Using the spin of an open shell in a 2-RDM bound: 6 electrons in 6 orbitals of triplet meta-xylylene with its C8–H16 bond stretched to 1.60 Å

Triplet meta-xylylene (C₈H₈, SMILES [CH2]c1cccc([CH2])c1, with its heavy atoms numbered from the left), with its C8–H16 bond stretched from 1.08 to 1.60 Å. Bond lengths in Å: C2–C3 1.43; C2–C8 1.41. We keep 6 electrons in 6 delocalized ROHF/6-31G orbitals of the triplet, named by their main parts, and freeze the other 50. Filled in the mean field: 1 = σ(C8–H16), 2 = π(C3–C2–C8). Half filled: 3 = p(C1) + p(C7), 4 = p(C1) − p(C7). Empty: 5 = σ*(C8–H16), 6 = π*(C3–C2–C8).

H = Σ h_pq E_pq + ½ Σ (pq|rs)(E_pq E_rs − δ_qr E_ps), where E_pq = a_p†a_q + b_p†b_q, and a and b annihilate up and down electrons. Our bounds are for this finite model, defined by these rounded integrals, with h_pq = h_qp, (pq|rs) = (qp|rs) = (rs|pq) and all others zero. Repulsion integrals under 5 were replaced by their mean field. All energies are in millihartree.
h11 = −1939, h22 = −1736, h33 = −1344, h44 = −1228, h55 = −1553, h66 = −1339, h15 = −166, h23 = 46, h24 = −66, h26 = 85, h34 = −96, h36 = 92, h46 = −9
(11|11) = 541, (11|22) = 250, (11|33) = 226, (11|44) = 181, (11|55) = 537, (11|66) = 261, (22|22) = 377, (22|33) = 237, (22|44) = 228, (22|55) = 263, (22|66) = 396, (33|33) = 304, (33|44) = 274, (33|55) = 229, (33|66) = 247, (44|44) = 271, (44|55) = 182, (44|66) = 236, (55|55) = 572, (55|66) = 276, (66|66) = 436
(12|12) = 5, (13|13) = 5, (15|15) = 163, (16|16) = 7, (23|23) = 32, (24|24) = 29, (25|25) = 5, (26|26) = 88, (34|34) = 142, (36|36) = 33, (46|46) = 29, (56|56) = 7
(11|23) = −39, (11|24) = 9, (11|26) = 11, (11|36) = −41, (11|46) = 6, (22|15) = 57, (22|26) = −74, (22|34) = 57, (22|36) = −6, (33|15) = 34, (33|23) = 10, (33|24) = 33, (33|36) = 10, (33|46) = 33, (44|15) = 18, (44|23) = 17, (44|24) = 15, (44|36) = 17, (44|46) = 17, (55|15) = 9, (55|23) = −45, (55|24) = 7, (55|26) = 13, (55|36) = −47, (66|15) = 64, (66|26) = −88, (66|34) = 63, (66|36) = −5
(12|13) = −5, (12|16) = 6, (12|56) = 5, (13|16) = −6, (13|56) = −5, (15|23) = −21, (15|26) = 8, (15|36) = −22, (16|25) = 5, (16|35) = −5, (16|56) = 6, (23|24) = 18, (23|26) = −9, (23|34) = 43, (23|36) = 30, (23|46) = 17, (24|26) = −8, (24|34) = 30, (24|36) = 16, (24|46) = 27, (25|56) = 5, (26|34) = −12, (26|36) = −6, (34|36) = 44, (34|46) = 29, (35|56) = −5, (36|46) = 19

How cheaply can we narrow the window on the energy E of the lowest triplet, and how much comes from its spin alone? The variational 2-RDM (two-electron reduced density matrix) lower bound, or bootstrap, is a semidefinite program. Its unknowns are the one- and two-body moments (expectation values), and it minimizes ⟨H⟩ under conditions that the true state meets. The moments that it finds, the minimizer, need not be those of any state. They can be taken real, and averaged over spin rotations and the changes of orbitals' signs that leave H unchanged. For an open shell, averaging over rotations makes the program smaller but the bound weaker. We start with the sum rules ⟨N⟩ = 6, ⟨E_pq N⟩ = 6⟨E_pq⟩ and ⟨S²⟩ = 2, and with ⟨O†O⟩ ≥ 0 for every O that removes two electrons (the P condition), adds two (Q) or moves one (G). Our plan from the start is to take the state with Sz = S in place of the average over rotations. In the first step we compare that with some cheap conditions, and then we set a target for the gap. At each later step we try further conditions, going on to larger ones, up to a limit, if none gains much. We shortlist them by their results, and from that list keep the cheapest that meets the target, or else the cheapest that gains at least nine tenths as much as the best.

For orbital 1, say, α1 = a1†a1, β1 = b1†b1, α1′ = 1 − α1, n1 = E11, m1 = 2 − n1, q1 = n1 − 1, S1 is its spin, and z1, s1 and d1 project on zero, single and double occupation. A configuration lists the number of electrons in each orbital. The upper bound comes from a trial state, here the lowest triplet eigenvector, at −6254.099. Its main configurations, with their weights rounded down, are 221100 92.9%, 021120 3.0%, 211101 1.9%, 201102 1.0%, 212001 0.16%, 210201 0.16%. Numbers are computed in floating point unless they are called proved. Proved bounds are rounded outwards. Unproved energies and gains can be off by 1 in their last digit, as we round them so that they add up. Working uses the printed numbers, an expectation value given without working uses the unrounded moments, and a 0 may be a small number rounded.

Step 1. P, Q and G give −6259.637, which leaves a gap of 5.538. We show a few of the moments, rounded, in units of 10⁻⁴. We mostly pick ones that differ a lot from the trial state's, or that a test below depends on.
moment | meaning | trial state | minimizer
d5 | σ*(C8–H16) doubly occupied | 315 | 345
m1m2 | holes in σ(C8–H16) times holes in π(C3–C2–C8) | 41 | 315
S1·S4 | spin correlation of σ(C8–H16) and orbital 4 | 1 | 105
S3·S5 | spin correlation of orbital 3 and σ*(C8–H16) | 0 | 121
S4·S5 | spin correlation of orbital 4 and σ*(C8–H16) | 0 | 129
E62 | an electron from π(C3–C2–C8) to π*(C3–C2–C8) | −1 | −11
E62² | a pair from π(C3–C2–C8) to π*(C3–C2–C8) | −1995 | −2314
Against the trial state, the minimizer changes the terms of H that move no electrons by +9.06. Among the others, it saves most on moving an electron from π(C3–C2–C8) to π*(C3–C2–C8) (−3.32), then a pair from π(C3–C2–C8) to π*(C3–C2–C8) (−2.80), then two electrons from σ(C8–H16) and orbital 3 to σ*(C8–H16) and π*(C3–C2–C8) (−1.47).

In this step we search separately for inequalities that involve the total spin, and reserve up to two numbered tests for them, even if other kinds of test promise more. To find the other numbered tests, we scan thousands of simple inequalities at the minimizer, and pick a few that it breaks, favouring short ones with a large estimated gain.

(1) While σ*(C8–H16) holds one electron, the other orbitals have spin ½ or 3/2, to make 1 in all. Then S5·S = ½(S² + S5² − (S − S5)²) is 1 or −½. So S5·S ≤ s5.
⟨S5·S⟩ = ⟨¾ s5 + S1·S5 + S2·S5 + S3·S5 + S4·S5 + S5·S6⟩ = ¾(14) + (−3) + (−2) + 121 + 129 + (−10) = 245.5
⟨s5 − S5·S⟩ = 14 − 245.5 = −231.5, which is impossible. The trial state gives 13.5.

(2) Let T = S1 + S5, the spin of σ(C8–H16) and σ*(C8–H16), and R = S − T. They must couple to spin 1, so T·S = ½(S² + T² − R²) is 0 if T² = 0, and otherwise has these ranges: T² = ¾, −½ to 1; T² = 2, −1 to 2. So 4 T² − 3 T·S ≥ 0.
⟨T²⟩ = ⟨¾ s1 + ¾ s5 + 2 S1·S5⟩ = ¾(8) + ¾(14) + 2(−3) = 10.5
⟨T·R⟩ = ⟨S1·S2 + S1·S3 + S1·S4 + S1·S6 + S2·S5 + S3·S5 + S4·S5 + S5·S6⟩ = −1 + 40 + 105 + 7 + (−2) + 121 + 129 + (−10) = 389
With T·S = T² + T·R, ⟨4 T² − 3 T·S⟩ = ⟨T² − 3 T·R⟩ = 10.5 − 3(389) = −1156.5, which is impossible. The trial state gives 26.6.

(3) The spin of orbital 3 can couple to σ*(C8–H16) only while that holds one electron, and S3·S5 is −¾ in a singlet and ¼ in a triplet. So S3·S5 ≤ ¼ s5.
⟨¼ s5 − S3·S5⟩ = ¼(14) − 121 = −117.5, which is impossible. The trial state gives 3.1.

Erdahl's T1 condition is ⟨O†O + OO†⟩ ≥ 0 for any sum O of products of three annihilators. The three-body terms cancel. T2 is like T1, but for products of a creator followed by two annihilators. Three sets in braces give the orbitals for each of O's three factors. We can ask that a few orbitals have a positive reduced density matrix, with only the electron numbers and spins that the other orbitals can complete. Its higher moments are new unknowns, shared with any other condition on those orbitals.
A condition's cost is its number of Lagrange multipliers: one for an equation or inequality, and r(r + 1)/2 for each spin block with r rows, which makes 2034 for P, Q and G. Its least eigenvalue is that of its matrix at the current minimizer, in the moments' units, with a row for each distinct product of operators. Its gain is the rise in the bound when we add it and solve again. A density matrix has a row for each allowed state. Higher moments are chosen to make the least eigenvalue as large as possible, even where kept conditions share them.
Instead of averaging over rotations, we can take the member |ψ⟩ of the multiplet with Sz = S. Its up and down moments are then separate unknowns, the sum rules say that N↑ − 4, N↓ − 2 and S₊ = Σ a_p†b_p annihilate it, and each block has one change in Sz instead of one spin.
condition | cost | least eigenvalue | gain
(2) alone | 1 | – | 1.028
(1) alone | 1 | – | 0.193
(1) for every choice of orbitals | 6 | – | 0.948
(2) for every choice of orbitals | 15 | – | 1.028
(3) for every choice of orbitals | 30 | – | 0.987
T1 on {1,2}{3,4}{5,6} | 172 | −167 | 1.543
density matrices of {2,3,4}, {2,4,6} and {3,4,6} | 309 | −9.9 | 1.777
T2 on {2,6}†{2,3,4}{2,4,6} | 484 | −190 | 1.911
P, Q and G for Sz = S | 5772 | – | 4.358
Taking Sz = S gains most in this table, but we put a low cap on the others' cost. Adding all of T1 instead would gain 4.770 at a cost of 2695. As planned, we take Sz = S from now on, and the gap falls to 1.180. We set a target of 0.2.

Step 2. The unit is now 10⁻⁵.
moment | meaning | trial state | minimizer
m1m2 | holes in σ(C8–H16) times holes in π(C3–C2–C8) | 406 | 1593
m1n5 | holes in σ(C8–H16) times electrons in σ*(C8–H16) | 12737 | 13180
m2n5 | holes in π(C3–C2–C8) times electrons in σ*(C8–H16) | 408 | 1676
α3 − β3 | spin density of orbital 3 | 98280 | 98173
α5 − β5 | spin density of σ*(C8–H16) | −3 | 139

(4) This tests the amplitude for moving two electrons from π(C3–C2–C8) and σ*(C8–H16) to σ(C8–H16) and π*(C3–C2–C8) with the T2 operators u = b2†b1b5, v = a3†a1b5 and w = a6†a5b5, writing (u,v) for ⟨u†v + vu†⟩.
(u,u) = ⟨β1β2′β5 + β1′β2β5′⟩ = ⟨β1′ − β1′β2′ − β1′β5 + β2′β5⟩ = 3408 − 667 − 3290 + 562 = 13
(v,v) = ⟨α1α3′β5 + α1′α3β5′⟩ = ⟨β5 + α1′α3 − α1′β5 − α3β5⟩ = 3290 + 3130 − 3245 − 3133 = 42
(w,w) = ⟨α5β5α6′ + α5′β5′α6⟩ = ⟨α6 + α5β5 − α5α6 − β5α6⟩ = 3164 + 3224 − 506 − 391 = 5491
(u,v) = ⟨a3†b1†b2a1⟩ = −7
(u,w) = ⟨a6†b1†b2a5⟩ = −640
(v,w) = ⟨a3†a5†a6a1⟩ = 682
For O = 5u − 4v + w, (O,O) = 25(13) + 16(42) + 5491 − 40(−7) + 10(−640) − 8(682) = −5088, which is impossible. The trial state gives 2380.

(5) X = α5 + β5 − α1′ takes integer values, so X(X − 1) ≥ 0.
⟨½X(X − 1)⟩ = ⟨α1′ − α1′α5 − α1′β5 + α5β5⟩ = 3280 − 3280 − 3245 + 3224 = −21, which is impossible. The trial state gives 3.1.

T2′ extends T2 by letting each of its two squares add its own single annihilators, on any of the same orbitals, to O. Braces limit O to some orbitals. Spin-resolved P, Q and G count only the part of O|ψ⟩ whose spin equals its Sz = M ≥ 0. With O′ = [S₊, O] and O″ = [S₊, O′], its squared norm is ⟨O†O⟩ − ⟨O′†O′⟩/(2M + 2) + ⟨O″†O″⟩/(2(2M + 2)(2M + 3)).
To search for good orbitals for a type of condition, we estimate the gains of many choices, solve with up to three of the most promising, and list the best. Other candidates may just take the orbitals of a numbered test. In all we solve with 13 conditions, and list 9.
condition | cost | least eigenvalue | gain
(4) with any coefficients | 6 | −121 | 0.062
density matrix of {1,5} | 26 | – | 0.014
(5) for every choice of orbitals | 30 | – | 0.009
T1 on {2,3,6} | 92 | −115 | 0.144
T2′ on {3,4} | 216 | −4.0 | 0.001
T2 on {2,3,6}†{1,5}{1,5} | 252 | −298 | 0.438
spin-resolved P | 906 | −199 | 0.034
spin-resolved Q | 906 | −9.4 | 0.010
spin-resolved G | 3960 | −282 | 0.182
We keep T2 on {2,3,6}†{1,5}{1,5}, and the gap falls to 0.742.

Step 3. The unit is now 10⁻⁴.
moment | meaning | trial state | minimizer
z1 | σ(C8–H16) empty | 315 | 320
m2n5 | holes in π(C3–C2–C8) times electrons in σ*(C8–H16) | 41 | 92
α1 − β1 | spin density of σ(C8–H16) | 3 | 17
α5 − β5 | spin density of σ*(C8–H16) | 0 | 16
E61E53 | electrons from σ(C8–H16) to π*(C3–C2–C8) and from orbital 3 to σ*(C8–H16) | 0 | 131

(6) This tests the amplitude for moving two electrons from π(C3–C2–C8) and σ*(C8–H16) to σ(C8–H16) and π*(C3–C2–C8) with the T2 operators u = a1†b1a6, v = b2†b1b5, w = a1†b2a5 and x = a1†a3b5.
(u,u) = ⟨α1′β1α6 + α1β1′α6′⟩ = ⟨β1′ − α1′β1′ + α1′α6 − β1′α6⟩ = 341 − 320 + 13 − 32 = 2
(v,v) = ⟨β1β2′β5 + β1′β2β5′⟩ = ⟨β1′ − β1′β2′ − β1′β5 + β2′β5⟩ = 341 − 39 − 325 + 28 = 5
(w,w) = ⟨α1′β2α5 + α1β2′α5′⟩ = ⟨β2′ − α1′β2′ + α1′α5 − β2′α5⟩ = 333 − 29 + 325 − 42 = 587
(x,x) = ⟨α1′α3β5 + α1α3′β5′⟩ = ⟨1 − α1′ − α3 − β5 + α1′α3 + α1′β5 + α3β5⟩ = 10000 − 325 − 9915 − 326 + 322 + 318 + 320 = 394
(u,v) = ⟨a6†b2†b5a1⟩ = −4
(u,w) = ⟨a6†b1†b2a5⟩ = −35
(u,x) = ⟨−a3†b5†b1a6⟩ = 32
(v,w) = 0
(v,x) = ⟨a3†b2†b1a1⟩ = −4
(w,x) = ⟨−a3†b5†b2a5⟩ = −2
For O = 14u + 5v + w − x, (O,O) = 196(2) + 25(5) + 587 + 394 + 140(−4) + 28(−35) − 28(32) + 10(0) − 10(−4) − 2(−2) = −894, which is impossible. The trial state gives 633. Mixing in 894/1527 ≈ 59% of the trial state would repair it, so alone it can close at most that much of the gap.

We solve with 18 conditions, and list 12.
condition | cost | least eigenvalue | gain
(6) alone | 1 | – | 0.007
(6) with any coefficients | 10 | −4.2 | 0.008
T1 on {2,3,6} | 92 | −7.3 | 0.069
T2 on {2,3}†{2,6}{2,6} | 116 | −4.6 | 0.028
density matrix of {2,3,6} | 205 | – | 0.154
T2′ on {3,4} | 216 | −2.6 | 0.009
T1 on {2,3,4,6} | 620 | −8.6 | 0.222
spin-resolved Q | 906 | −7.4 | 0.013
spin-resolved P | 906 | −4.5 | 0.010
T2′ on {2,3,4,5,6}†{2,6}{2,6} | 1290 | −5.2 | 0.064
T1 on {2,3}{1,3,6}{2,4,6} | 1350 | −8.1 | 0.177
spin-resolved G | 3960 | −24 | 0.108
The last addition has raised the gain of T2′ on {3,4} from 0.001 to 0.009. We keep T1 on {2,3,4,6}, and the gap falls to 0.520.

Step 4.
moment | meaning | trial state | minimizer
m2n5 | holes in π(C3–C2–C8) times electrons in σ*(C8–H16) | 41 | 95
n5n6 | electrons in σ*(C8–H16) times electrons in π*(C3–C2–C8) | 38 | 65
α1 − β1 | spin density of σ(C8–H16) | 3 | 13
α5 − β5 | spin density of σ*(C8–H16) | 0 | 12
E51E32 | electrons from σ(C8–H16) to σ*(C8–H16) and from π(C3–C2–C8) to orbital 3 | 311 | 369
Against the trial state, the minimizer changes the terms of H that move no electrons by +0.74. Among the others, it saves most on moving two electrons from σ(C8–H16) and π(C3–C2–C8) to orbital 3 and σ*(C8–H16) (−0.24), then two electrons from σ(C8–H16) and orbital 3 to σ*(C8–H16) and π*(C3–C2–C8) (−0.24), then two electrons from σ(C8–H16) to orbital 3 and π*(C3–C2–C8) (−0.15).

(7) This tests the amplitude for moving a pair from σ*(C8–H16) to π*(C3–C2–C8) with the T2 operators u = a6†a1b5, v = a3†a1b1, w = a5†a1b3 and x = a5†a1b6.
(u,u) = ⟨α1β5α6′ + α1′β5′α6⟩ = ⟨β5 − α1′β5 + α1′α6 − β5α6⟩ = 3
(v,v) = ⟨α1β1α3′ + α1′β1′α3⟩ = ⟨1 − α1′ − β1′ − α3 + α1′β1′ + α1′α3 + β1′α3⟩ = 389
(w,w) = ⟨α1β3α5′ + α1′β3′α5⟩ = ⟨β3 − α1′β3 + α1′α5 − β3α5⟩ = 383
(x,x) = ⟨α1α5′β6 + α1′α5β6′⟩ = ⟨β6 + α1′α5 − α1′β6 − α5β6⟩ = 459
(u,v) = ⟨−a3†b5†b1a6⟩ = 27
(u,w) = ⟨−a5†b5†b3a6⟩ = 28
(u,x) = ⟨−a6†b6†b5a5⟩ = −29
(v,w) = ⟨−a5†b1†b3a3⟩ = 2
(v,x) = ⟨−a3†b6†b1a5⟩ = −4
(w,x) = ⟨b6†b3 − b6†b3α1′ − b6†b3α5⟩ = −41
For O = 16u − v − w + x, (O,O) = 256(3) + 389 + 383 + 459 − 32(27) − 32(28) + 32(−29) + 2(2) − 2(−4) − 2(−41) = −595, which is impossible. The trial state gives 916. So alone it can close at most 595/1511 ≈ 39% of the gap.

We solve with 20 conditions, and list 12. From a long list like this one we also drop some at random, but never the best of all.
condition | cost | least eigenvalue | gain
(7) alone | 1 | – | 0.010
density matrix of {2,3,6} | 205 | – | 0.075
T2′ on {3,4} | 216 | −0.01 | 0.000
spin-resolved P | 906 | −2.6 | 0.006
spin-resolved Q | 906 | −1.6 | 0.008
T2 on {3,5,6}†{1}{1,3,5,6} | 1020 | −2.8 | 0.019
T2 on {1,3,6}†{1,5}{1,3,5} | 1212 | −2.6 | 0.018
T1 on {2,3}{1,3,6}{2,4,6} | 1350 | −7.0 | 0.017
T2′ on {2,3,6} | 1896 | −2.7 | 0.028
T1 on {1,2,3,5,6} | 2660 | −10 | 0.229
T2 on {1,2,3,5,6}†{1,5}{1,2,5} | 3320 | −2.6 | 0.053
spin-resolved G | 3960 | −16 | 0.063
The last addition has cut the gain of T1 on {2,3}{1,3,6}{2,4,6} from 0.177 to 0.017. We keep T1 on {1,2,3,5,6}, and the gap falls to 0.291.

Step 5.
moment | meaning | trial state | minimizer
m2n5 | holes in π(C3–C2–C8) times electrons in σ*(C8–H16) | 41 | 74
q4n5 | excess electrons in orbital 4 times electrons in σ*(C8–H16) | 1 | 20
α4 − β4 | spin density of orbital 4 | 9842 | 9837
α5 − β5 | spin density of σ*(C8–H16) | 0 | 5
E61E53 | electrons from σ(C8–H16) to π*(C3–C2–C8) and from orbital 3 to σ*(C8–H16) | 0 | 34

(8) This tests the amplitude for moving an electron from orbital 3 to orbital 4 with the T2 operators u = a5†a4b4, v = a5†b3a4, w = a5†a2b4 and x = a5†a4b6.
(u,u) = ⟨α4β4α5′ + α4′β4′α5⟩ = ⟨α5 + α4β4 − α4α5 − β4α5⟩ = 330 + 35 − 323 − 17 = 25
(v,v) = ⟨β3α4α5′ + β3′α4′α5⟩ = ⟨α5 + β3α4 − β3α5 − α4α5⟩ = 330 + 74 − 12 − 323 = 69
(w,w) = ⟨α2β4α5′ + α2′β4′α5⟩ = ⟨β4 − α2′β4 + α2′α5 − β4α5⟩ = 86 − 3 + 8 − 17 = 74
(x,x) = ⟨α4α5′β6 + α4′α5β6′⟩ = ⟨α5 − α4α5 + α4β6 − α5β6⟩ = 330 − 323 + 159 − 10 = 156
(u,v) = ⟨−b4†b3α4 + b4†b3α5⟩ = −46 + 4 = −42
(u,w) = ⟨a4†a2β4 − a4†a2α5⟩ = 11 − 2 = 9
(u,x) = ⟨b6†b4α4 − b6†b4α5⟩ = −47 − 3 = −50
(v,w) = ⟨−a4†b3†b4a2⟩ = −8
(v,x) = ⟨−b6†b3α4 + b6†b3α5⟩ = −(−44) + (−5) = 39
(w,x) = ⟨a4†b6†b4a2⟩ = −73
For O = 4u + 2v + w + x, (O,O) = 16(25) + 4(69) + 74 + 156 + 16(−42) + 8(9) + 8(−50) + 4(−8) + 4(39) + 2(−73) = −116, which is impossible. The trial state gives 73. So alone it can close at most 116/189 ≈ 61% of the gap.

We solve with 17 conditions, and list 12.
condition | cost | least eigenvalue | gain
(8) alone | 1 | – | 0.005
density matrix of {3,4,6} | 205 | – | 0.014
density matrix of {2,3,6} | 205 | – | 0.015
T2 on {5}†{4,6}{2,3,4} | 302 | −12 | 0.019
density matrices of {1,4,6}, {2,3,4}, {3,4,5} and {3,4,6} | 820 | – | 0.022
spin-resolved Q | 906 | −0.24 | 0.002
spin-resolved P | 906 | −0.99 | 0.002
T1 on {1,2,3,4,5} | 2660 | −9.4 | 0.059
spin-resolved G | 3960 | −7.7 | 0.019
T2 on {1,2,4,5,6}†{1,5}{1,3,4,5} | 7960 | −6.8 | 0.017
T2 on {1,5,6}†{3,4,6}{2,3,4,5} | 8412 | −14 | 0.108
all of T1 | 8610 | −14 | 0.199
We keep T2 on {1,5,6}†{3,4,6}{2,3,4,5}, and the gap falls to 0.183.

That meets the target. All three spin-resolved conditions, in place of our additions, would leave 0.984. Leaving out each addition in turn would lose 0.001, 0.041, 0.130 and 0.108. So T2 on {2,3,6}†{1,5}{1,5}, the costliest that the target can spare, could now be dropped, which would save 252 and leave a gap of 0.184. For comparison, P, Q and G for Sz = S would leave 0.092 with all of T1 at a cost of 8610, or 0.008 with all of T2′ at a cost of 109632.

For the conditions that we kept, the Lagrange multipliers write H as a constant plus terms with nonnegative expectation values (a sum-of-squares certificate, too long to print). Rounding them and the trial state, checking in exact arithmetic and rounding the result outwards proves −6254.282 ≤ E ≤ −6254.098.
Evaluating the certificate in the trial state shows where the remaining gap is, rounded so as to add up: 0.009 in P, 0.006 in Q, 0.082 in G, 0.004 in T2 on {2,3,6}†{1,5}{1,5}, 0.013 in T1 on {2,3,4,6}, 0.037 in T1 on {1,2,3,5,6} and 0.032 in T2 on {1,5,6}†{3,4,6}{2,3,4,5}.